Five particles with softened gravity: the lowest level of each permutation symmetry

Five particles of equal mass move in the three-dimensional continuum at zero total momentum, with H = Σpᵢ²/2m + Σv(rᵢⱼ) over 10 pairs and v(r) = −erf(0.25r)/r. Units are ħ = m = 1. Functions of their positions are sorted by Young diagrams, from the symmetric [5] to the antisymmetric [1,1,1,1,1]. Bound the bottom E of the spectrum for each diagram. Which orderings follow?

Bounds and ranges are rounded outwards (lower ends down, upper ends up). Gaps come from the printed numbers.

Pairs. At zero total momentum H is the sum over pairs of ap² + v with a = 2/5 (Hall–Post), so an even pair is above that operator's lowest even level, and an odd pair above its lowest odd one (0 if there is none). These are at least −0.1642 and −0.1055. On average, even pairs outnumber odd ones by the diagram's content, Σ(column − row).
Stars. H is also half the sum, over each choice of a central particle, of the others moving independently around it in ap² + v with a = 1/4 (Lévy-Leblond). They must fill its levels as if each column of the diagram were one kind of fermion. Let Fₙ be the sum of the lowest n states; labels such as 1p count the levels within a partial wave. A column of length n then contributes [(5 − n)Fₙ + nFₙ₋₁]/2. The lowest states are at or above −0.1845 (1s) and −0.1319 (1p ×3).
diagram | content | even, odd pairs | pairs: E ≥
[5] | 10 | 10, 0 | −1.642
[4,1] | 5 | 7.5, 2.5 | −1.496
[3,2] | 2 | 6, 4 | −1.408
[3,1,1] | 0 | 5, 5 | −1.349
[2,2,1] | −2 | 4, 6 | −1.290
[2,1,1,1] | −5 | 2.5, 7.5 | −1.202
[1,1,1,1,1] | −10 | 0, 10 | −1.055
Stars beat pairs for none of these; for [1,1,1,1,1] they give 2.5 F₄ ≥ −1.451.

Upper bounds come from one determinant for each column, a product that has exactly that symmetry because the columns fill nested sets of oscillator orbitals, the lowest being exp(−r²/2s), filled in the order x, y, z, xx, xy, xz, yy, …. With Q quanta, their internal kinetic energy is (Q + 6)/2s, and their potential energy is a sum of Talmi integrals Iₖ, the means of v in the densities r²ᵏ exp(−r²/2s). As v is concave in r², any tangent α + λr² lies above it, and that solvable problem bounds E from the same side (envelope theory). The gap to the best lower bound is relative to the size of the lower bound.
diagram | Q | ⟨V⟩ | s | E ≤ | envelope: E ≤ | gap
[5] | 0 | 10I₀ | 6.42 | −1.633 | −1.544 | 0.55%
[4,1] | 1 | (15/2)I₀ + (5/2)I₁ | 6.95 | −1.480 | −1.369 | 1.1%
[3,2] | 2 | (23/4)I₀ + (7/2)I₁ + (3/4)I₂ | 7.55 | −1.336 | −1.205 | 5.1%
[3,1,1] | 2 | 5I₀ + 5I₁ | 7.48 | −1.329 | −1.205 | 1.5%
[2,2,1] | 3 | (7/2)I₀ + (11/2)I₁ + I₂ | 8.12 | −1.192 | −1.054 | 7.6%
[2,1,1,1] | 3 | (5/2)I₀ + (15/2)I₁ | 8.02 | −1.182 | −1.054 | 1.7%
[1,1,1,1,1] | 5 | (81/8)I₁ − (11/4)I₂ + (21/8)I₃ | 9.6 | −0.943 | −0.792 | 11%

What follows. The bounds order 19 of the 21 pairs of diagrams, through chains of these steps: [5] is below [4,1]; [4,1] is below [3,2] and [3,1,1]; [3,2] and [3,1,1] are below [2,2,1] and [2,1,1,1]; [2,2,1] and [2,1,1,1] are below [1,1,1,1,1]. The step from [5] to [4,1] costs between 0.137 and 0.162.